Two-electron density-matrix bounds for LiBH₂, (6e, 10o)

The model geometry is planar C2v, with these bond lengths in Å: Li–B 2.19; each B–H 1.23. Angle: H1–B–H2 109°. H is the Coulomb Hamiltonian of 6 electrons in the 10 natural orbitals of a ¹A₁ CASSCF/6-31G solution, with 2 inner orbitals (2 a₁) kept full. This finite model is defined by its integrals in double precision, and its lower bounds say nothing about the continuum.

Orbitals (C2v labels; main atomic weights; outer means beyond the valence shells):
1 (a₁): σ(B–H); H 1s 51%, B 2s 30%
2 (b₂): σ(B–H); H 1s 51%, B 2p 49%
3 (a₁): σ(Li–B); B 2p 44%, B 2s 28%
4 (b₁): B 2pπ
5 (a₁): σ*(Li–B); Li 2s 52%, B 2p 13%, non-valence 14%
6 (b₂): σ*(B–H); H 1s 48%, B 2p 48%
7 (a₁): σ*(B–H); H 1s 48%, B 2s 28%
8 (b₂), 9 (a₁): outer
10 (b₁): π*(Li–B); Li 2p 64%, B 2p 15%, non-valence 21%

The determinant Φ with occupations |2220000000⟩ lies at −33.1983 hartree. E is H's lowest singlet eigenvalue, in millihartree (mEh) from there, and −E will be called the correlation energy. How closely does each positivity condition bound E, and what does it forbid?

Energy bounds are rounded outwards (lower ones down, upper ones up). The gaps and percentages that follow come from the printed numbers, and are rounded down where marked ≥.

⟨H⟩ is linear in the one- and two-electron density matrices (the moments), so its minimum under conditions that every state obeys is a lower bound, here certified in interval arithmetic. The minimizing moments are called the optimum. With annihilators a, occupations n = a†a and their total N, ⟨B†B⟩ ≥ 0 for any linear combination B of monomials aa (D), a†a† (Q) or a†a (G). For aaa (T1) or a†aa (T2), the three-electron terms cancel in ⟨B†B + BB†⟩ ≥ 0. The moments are spin-invariant, and obey the sum rules ⟨X(N − 6)⟩ = ⟨XS_z⟩ = 0 for X = 1 or a†a. So the 6 electrons form 6 singlet and 9 triplet pairs, and the 14 holes 28 and 63. The 821 distinct moments fill blocks of these sizes.
operators | A₁ | A₂ | B₁ | B₂
D, Q, spin 0 | 24 | 6 | 10 | 15
D, Q, spin 1 | 14 | 6 | 10 | 15
G, spin 0 | 38 | 12 | 20 | 30
G, spin 1 | 38 | 12 | 20 | 30
T1, spin 1/2 | 105 | 60 | 70 | 95
T1, spin 3/2 | 30 | 30 | 26 | 34
T2, spin 1/2 | 320 | 180 | 212 | 288
T2, spin 3/2 | 135 | 90 | 96 | 129

H couples Φ by V = 49 mEh to a function with occupations |2202000000⟩ that lies Δ = 326 above it, so those two alone reach about Δ/2 − √(V² + Δ²/4) = −7.2. Full CI (1,338 ¹A₁ functions) gives a state Ψ with the leading weights |2220000000⟩ 0.938, |2202000000⟩ 0.015, |2200200000⟩ 0.013, |1120011000⟩ 0.0061, |2020020000⟩ 0.0038, |2110110000⟩ 0.0032 and occupations 1.972, 1.969, 1.931, 0.035, 0.035, 0.022, 0.020, 0.008, 0.006, 0.003. Ψ proves E ≤ −73.359 and is numerically exact, so a lower bound's gap to that is its own slack. Among cheaper upper bounds, CISD (86 functions) gives −69.8, CISDT (334 functions) gives −70.7 and CISDTQ (820 functions) gives −73.299.

In the ladder, Pauli caps each spin orbital at one electron. An eigenvalue is the least value of a condition's mean square over B with coefficients of norm 1, and the last column has those below −10⁻⁵ of the next two conditions, at each optimum.
conditions | E ≥ | gap | gap over −E | seconds | eigenvalues
D | −1773 | 1699.641 | 2317% | 0.4 | Q −1.9, G −5.9
D+Pauli | −1160 | 1086.641 | 1481% | 0.5 | Q −0.99, G −2.6
DQ | −321 | 247.641 | 338% | 0.6 | G −0.77, T1 −0.16
DG | −89.77 | 16.411 | 22% | 0.8 | Q −0.032, T1 −0.034
DQG | −86.81 | 13.451 | 18% | 0.8 | T1 −0.0088, T2 −0.014
DQG+T1 | −82.59 | 9.231 | 13% | 2.0 | T2 −0.0074
DQG+T2 | −73.695 | 0.336 | 0.46% | 14 | T1 −0.00005
DQG+T1+T2 | −73.691 | 0.332 | 0.45% | 16 | –

D alone lets orbital 2 [σ(B–H)] hold 2.90 electrons, and Pauli closes 36% of the D gap.

The D+Pauli optimum violates Q, for example on orbitals 1, 2 [σ(B–H)]. Take B₁ = a†₂↑a†₂↓ and B₂ = a†₁↑a†₁↓.
rounded mean of | Ψ | D+Pauli
B₁†B₁ = (1−n₂↑)(1−n₂↓) = 1 − n₂↑ − n₂↓ + n₂↑n₂↓ | 0.008 | 0.514
B₂†B₂ = (1−n₁↑)(1−n₁↓) = 1 − n₁↑ − n₁↓ + n₁↑n₁↓ | 0.007 | −0.121
B₁†B₂ = a₂↓a₂↑a†₁↑a†₁↓ = a†₁↑a†₁↓a₂↓a₂↑ | 0.005 | −1.065
The last column's −0.121 for B₂ is already impossible, and the cross term makes it worse. For B = B₁ + B₂, ⟨B†B⟩ = 0.514 − 0.121 − 2×1.065 = −1.737, against 0.025 in Ψ. In all, Q closes 77% of the D+Pauli gap. Imposing this 2×2 block alone gives E ≥ −963, or 23% of the gain from Q. All of Q on these 2 orbitals gives E ≥ −715, or 53% of that gain.

The DQ optimum violates G, for example on orbitals 4 [B 2pπ] and 10 [π*(Li–B)]. Take B₁ = a†₁₀↓a₄↓ and B₂ = a†₄↑a₁₀↑.
rounded mean of | Ψ | DQ
B₁†B₁ = n₄↓(1−n₁₀↓) = n₄↓ − n₄↓n₁₀↓ | 0.018 | 0.047
B₂†B₂ = (1−n₄↑)n₁₀↑ = n₁₀↑ − n₄↑n₁₀↑ | 0.001 | −0.034
B₁†B₂ = a†₄↓a₁₀↓a†₄↑a₁₀↑ = a†₄↑a†₄↓a₁₀↓a₁₀↑ | 0.001 | −0.144
The last column's −0.034 for B₂ is already impossible, and the cross term makes it worse. For B = B₁ + B₂, ⟨B†B⟩ = 0.047 − 0.034 − 2×0.144 = −0.275, against 0.021 in Ψ. In all, G closes 95% of the DQ gap. Imposing this 2×2 block alone gives E ≥ −317, or 1.7% of the gain from G. All of G on these 2 orbitals gives E ≥ −316, or 2.1% of that gain.

The DG optimum violates Q, for example on orbitals 2 [σ(B–H)], 3 [σ(Li–B)] and 4 [B 2pπ]. Take B₁ = a†₄↑a†₄↓, B₂ = a†₃↑a†₃↓ and B₃ = a†₂↑a†₂↓.
rounded mean of | Ψ | DG
B₁†B₁ = (1−n₄↑)(1−n₄↓) = 1 − n₄↑ − n₄↓ + n₄↑n₄↓ | 0.9812 | 0.9629
B₂†B₂ = (1−n₃↑)(1−n₃↓) = 1 − n₃↑ − n₃↓ + n₃↑n₃↓ | 0.0297 | 0.0329
B₃†B₃ = (1−n₂↑)(1−n₂↓) = 1 − n₂↑ − n₂↓ + n₂↑n₂↓ | 0.0079 | 0.0106
B₁†B₂ = a₄↓a₄↑a†₃↑a†₃↓ = a†₃↑a†₃↓a₄↓a₄↑ | −0.1208 | −0.1471
B₁†B₃ = a₄↓a₄↑a†₂↑a†₂↓ = a†₂↑a†₂↓a₄↓a₄↑ | −0.0051 | −0.0402
B₂†B₃ = a₃↓a₃↑a†₂↑a†₂↓ = a†₂↑a†₂↓a₃↓a₃↑ | 0.0028 | −0.0088
For B = B₁ + 4B₂ + 4B₃, the last column gives ⟨B†B⟩ = 0.9629 + 16×0.0329 + 16×0.0106 − 8×0.1471 − 8×0.0402 − 32×0.0088 = −0.1211, against 0.6652 in Ψ. In all, Q closes 18% of the DG gap. Imposing this 3×3 block alone gives E ≥ −89.74, or 1.0% of the gain from Q. All of Q on these 3 orbitals gives E ≥ −89.74, or 1.0% of that gain.

The DQG optimum violates T1, for example on orbitals 1 [σ(B–H)], 3 [σ(Li–B)], 4 [B 2pπ] and 7 [σ*(B–H)]. Take B₁ = a₇↑a₄↓a₃↑ and B₂ = a₇↑a₄↓a₁↑ (braces are anticommutators).
rounded mean of | Ψ | DQG
{B₁†, B₁} = n₃↑n₄↓n₇↑ + (1−n₃↑)(1−n₄↓)(1−n₇↑) = 1 − n₃↑ − n₄↓ − n₇↑ + n₃↑n₄↓ + n₃↑n₇↑ + n₄↓n₇↑ | 0.0179 | 0.0206
{B₂†, B₂} = n₁↑n₄↓n₇↑ + (1−n₁↑)(1−n₄↓)(1−n₇↑) | 0.0056 | −0.0001
{B₁†, B₂} = [n₄↓n₇↑ − (1−n₄↓)(1−n₇↑)]a†₃↑a₁↑ = −(1 − n₄↓ − n₇↑)a†₃↑a₁↑ | −0.0009 | −0.0037
The last column's −0.0001 for B₂ is already impossible, and the cross term makes it worse. For B = B₁ + 4B₂, ⟨B†B + BB†⟩ = 0.0206 − 16×0.0001 − 8×0.0037 = −0.0106, against 0.1003 in Ψ. In all, T1 closes 31% of the DQG gap. Imposing this 2×2 block alone gains next to nothing. All of T1 on these 4 orbitals gives E ≥ −86.79, or 0.5% of the gain from T1.

The DQG optimum violates T2, for example on orbitals 2 [σ(B–H)], 4 [B 2pπ] and 6 [σ*(B–H)]. Take B₁ = a†₆↓a₄↑a₂↑ and B₂ = a†₄↓a₆↑a₂↑.
rounded mean of | Ψ | DQG
{B₁†, B₁} = n₂↑n₄↑(1−n₆↓) + (1−n₂↑)(1−n₄↑)n₆↓ = n₆↓ + n₂↑n₄↑ − n₂↑n₆↓ − n₄↑n₆↓ | 0.0231 | 0.0285
{B₂†, B₂} = n₂↑(1−n₄↓)n₆↑ + (1−n₂↑)n₄↓(1−n₆↑) | 0.0032 | 0.0001
{B₁†, B₂} = −[n₂↑ + (1−n₂↑)]a†₄↑a†₄↓a₆↓a₆↑ = −a†₄↑a†₄↓a₆↓a₆↑ | −0.0038 | −0.0088
In the last column the cross term's size exceeds the Cauchy–Schwarz limit √(0.0285×0.0001) = 0.0017. For B = B₁ + 3B₂, ⟨B†B + BB†⟩ = 0.0285 + 9×0.0001 − 6×0.0088 = −0.0234, against 0.0291 in Ψ. In all, T2 closes 98% of the DQG gap. Imposing this 2×2 block alone gives E ≥ −86.76, or 0.4% of the gain from T2. All of T2 on these 3 orbitals gives E ≥ −86.67, or 1.1% of that gain.

The DQG+T1 optimum violates T2, for example on orbitals 1, 2 [σ(B–H)] and 3 [σ(Li–B)]. Take B₁ = a†₂↓a₃↑a₁↑, B₂ = a†₁↓a₃↑a₂↑ and B₃ = a†₃↓a₃↑a₂↑.
rounded mean of | Ψ | DQG+T1
{B₁†, B₁} = n₁↑(1−n₂↓)n₃↑ + (1−n₁↑)n₂↓(1−n₃↑) = n₂↓ − n₁↑n₂↓ + n₁↑n₃↑ − n₂↓n₃↑ | 0.0092 | 0.0076
{B₂†, B₂} = (1−n₁↓)n₂↑n₃↑ + n₁↓(1−n₂↑)(1−n₃↑) | 0.0082 | 0.0058
{B₃†, B₃} = n₂↑n₃↑(1−n₃↓) + (1−n₂↑)(1−n₃↑)n₃↓ | 0.0034 | 0.0022
{B₁†, B₂} = −[n₃↑ + (1−n₃↑)]a†₁↑a†₁↓a₂↓a₂↑ = −a†₁↑a†₁↓a₂↓a₂↑ | −0.0051 | −0.0047
{B₁†, B₃} = −[n₃↑ + (1−n₃↑)]a†₁↑a†₃↓a₂↓a₂↑ = −a†₁↑a†₃↓a₂↓a₂↑ | 0.0002 | −0.0003
{B₂†, B₃} = −[n₂↑n₃↑ − (1−n₂↑)(1−n₃↑)]a†₃↓a₁↓ = (1 − n₂↑ − n₃↑)a†₃↓a₁↓ | 0.0000 | −0.0034
For B = B₁ + 2B₂ + 2B₃, the last column gives ⟨B†B + BB†⟩ = 0.0076 + 4×0.0058 + 4×0.0022 − 4×0.0047 − 4×0.0003 − 8×0.0034 = −0.0076, against 0.0360 in Ψ. In all, T2 closes 96% of the DQG+T1 gap. Imposing this 3×3 block alone gives E ≥ −82.56, or 0.3% of the gain from T2. All of T2 on these 3 orbitals gives E ≥ −82.47, or 1.3% of that gain.

The optima's moments, here and above, are uncertified. In this selection, n with no arrow counts both spins, and S is an orbital's spin.
rounded mean of | Ψ | DQG+T1+T2 | DQG+T1 | DQG | DQ
n₁ | 1.972 | 1.972 | 1.969 | 1.964 | 1.781
n₂ | 1.969 | 1.968 | 1.961 | 1.961 | 1.705
n₃ | 1.931 | 1.930 | 1.911 | 1.907 | 1.466
n₄ | 0.035 | 0.036 | 0.048 | 0.051 | 0.334
n₅ | 0.035 | 0.035 | 0.039 | 0.041 | 0.170
n₆ | 0.022 | 0.022 | 0.025 | 0.027 | 0.127
n₇ | 0.020 | 0.020 | 0.022 | 0.025 | 0.142
n₈ | 0.008 | 0.008 | 0.011 | 0.010 | 0.061
n₉ | 0.006 | 0.006 | 0.008 | 0.007 | 0.043
n₁₀ | 0.003 | 0.003 | 0.007 | 0.006 | 0.171
a†₄↑a†₄↓a₃↓a₃↑ | −0.121 | −0.121 | −0.129 | −0.134 | −0.171
a†₅↑a†₅↓a₃↓a₃↑ | −0.113 | −0.113 | −0.121 | −0.124 | −0.167
a†₆↑a†₆↓a₂↓a₂↑ | −0.063 | −0.063 | −0.068 | −0.070 | −0.182
S₁·S₂ | −0.006 | −0.006 | −0.005 | −0.003 | 0.071
S₆·S₇ | −0.005 | −0.005 | −0.005 | −0.004 | −0.008

So −73.691 ≤ E ≤ −73.359. CISD provably holds at least 69.8/86.81 ≥ 80.4% of the correlation energy by DQG, and 69.8/73.691 ≥ 94.7% by DQG+T1+T2.